The critical coupling of a confined well in four dimensions

(a) A particle in four dimensions is kept in r < 1, with ∂ψ/∂n = −2ψ at r = 1. It has H = p² − λv, with ħ = 1 and v = 2 − r². Enclose the coupling λ₁ above which it has a negative level.
(b) As in (a), with v = 3 − r².
(c) As in (a), with v = 4 − r².

Bounds are rounded outwards (lower ones down, upper ones up), and β is rounded up. Gaps and percentages come from the rounded numbers as printed.

(a) The lowest state f is radial. Here ∇²f = f″ + 3f′/r, with weight r³. The wall sets f′(1) = −2f(1). Let G invert f ↦ −∇²f; here Grⁿ = ((n + 4)/2 − rⁿ⁺²)/((n + 2)(n + 4)). Then 1/λ₁ is the top eigenvalue of the positive Birman–Schwinger operator K = Gv. The trace of K is (Gv)(0) = 1/2 − 1/8 = 3/8, so λ₁ ≥ 8/3 > 2.6666.

For f > 0 and g = Kf, −∇²g = vf, so Barta's inequality and the Rayleigh quotient of g give inf f/g ≤ λ₁ ≤ ∫vfg/∫vg². Integrals use ∫rⁿ = 1/(n + 4) with the weight.

With f = 2 − r², vf = 4 − 4r² + r⁴ and g = (1/48)h, where h = 28 − 24r² + 8r⁴ − r⁶.
  (28 − 24r² + 8r⁴ − r⁶)(f/g − 24/7) = 240r²/7 − 192r⁴/7 + 24r⁶/7 = r²(1 − r²)(24 − 24r²/7) + 72r²/7 ≥ 0
  ∫vfh = 28 − 104/3 + 39/2 − 6 + 1 − 1/14 = 163/21
  ∫vh² = 392 − 1736/3 + 424 − 952/5 + 166/3 − 72/7 + 9/8 − 1/18 = 234487/2520
So λ₁ ≥ 24/7 > 3.4285 and λ₁ ≤ 48·(163/21)/(234487/2520) < 4.0040.

By the trace, K's other eigenvalues are at most 3/8 − 234487/938880 ≤ 0.13 = β. This f has ∫vf² = 2 − 2 + 3/4 − 1/10 = 13/20, and Temple's inequality for K gives λ₁ ≥ (∫vfg − β∫vf²)/(∫vg² − β∫vfg) = (163/1008 − 0.13·(13/20))/(234487/5806080 − 0.13·(163/1008)) > 3.9869.

So 3.9869 ≤ λ₁ ≤ 4.0040, a gap of 0.43% of λ₁ itself. Numerically (uncertified) λ₁ ≈ 4.00000. On the same scale the lower bounds 2.6666, 3.4285 and 3.9869 miss it by 33%, 14% and 0.33%, and the upper by 0.10%.

(b) The trace of K is (Gv)(0) = 3/4 − 1/8 = 5/8, so λ₁ ≥ 8/5 = 1.6.

With f = 2 − r², vf = 6 − 5r² + r⁴ and g = (1/48)h, where h = 46 − 36r² + 10r⁴ − r⁶.
  (46 − 36r² + 10r⁴ − r⁶)(f/g − 48/23) = 624r²/23 − 480r⁴/23 + 48r⁶/23 = r²(1 − r²)(432/23 − 48r²/23) + 192r²/23 ≥ 0
  ∫vfh = 69 − 223/3 + 143/4 − 46/5 + 5/4 − 1/14 = 4703/210
  ∫vh² = 1587 − 6026/3 + 1245 − 2326/5 + 332/3 − 116/7 + 23/16 − 1/18 = 2286197/5040
So λ₁ ≥ 48/23 > 2.0869 and λ₁ ≤ 48·(4703/210)/(2286197/5040) < 2.3699.

By the trace, K's other eigenvalues are at most 5/8 − 2286197/5417856 ≤ 0.21 = β. This f has ∫vf² = 3 − 8/3 + 7/8 − 1/10 = 133/120, and Temple's inequality for K gives λ₁ ≥ (∫vfg − β∫vf²)/(∫vg² − β∫vfg) = (4703/10080 − 0.21·(133/120))/(2286197/11612160 − 0.21·(4703/10080)) > 2.3641.

So 2.3641 ≤ λ₁ ≤ 2.3699, a gap of 0.24% of λ₁ itself. Numerically (uncertified) λ₁ ≈ 2.36841. On the same scale the lower bounds 1.6000, 2.0869 and 2.3641 miss it by 32%, 12% and 0.18%, and the upper by 0.063%.

(c) The trace of K is (Gv)(0) = 1 − 1/8 = 7/8, so λ₁ ≥ 8/7 > 1.1428.

With f = 2 − r², vf = 8 − 6r² + r⁴ and g = (1/48)h, where h = 64 − 48r² + 12r⁴ − r⁶.
  (2 − r)³(2 + r)³(f/g − 3/2) = 24r² − 18r⁴ + 3r⁶/2 = r²(1 − r²)(33/2 − 3r²/2) + 15r²/2 ≥ 0
  ∫vfh = 128 − 128 + 56 − 64/5 + 3/2 − 1/14 = 1562/35
  ∫vh² = 4096 − 14336/3 + 2688 − 896 + 560/3 − 24 + 7/4 − 1/18 = 45853/36
So λ₁ ≥ 3/2 = 1.5 and λ₁ ≤ 48·(1562/35)/(45853/36) < 1.6819.

By the trace, K's other eigenvalues are at most 7/8 − 1604855/2699136 ≤ 0.29 = β. This f has ∫vf² = 4 − 10/3 + 1 − 1/10 = 47/30, and Temple's inequality for K gives λ₁ ≥ (∫vfg − β∫vf²)/(∫vg² − β∫vfg) = (781/840 − 0.29·(47/30))/(45853/82944 − 0.29·(781/840)) > 1.6788.

So 1.6788 ≤ λ₁ ≤ 1.6819, a gap of 0.18% of λ₁ itself. Numerically (uncertified) λ₁ ≈ 1.68109. On the same scale the lower bounds 1.1428, 1.5000 and 1.6788 miss it by 32%, 11% and 0.14%, and the upper by 0.048%.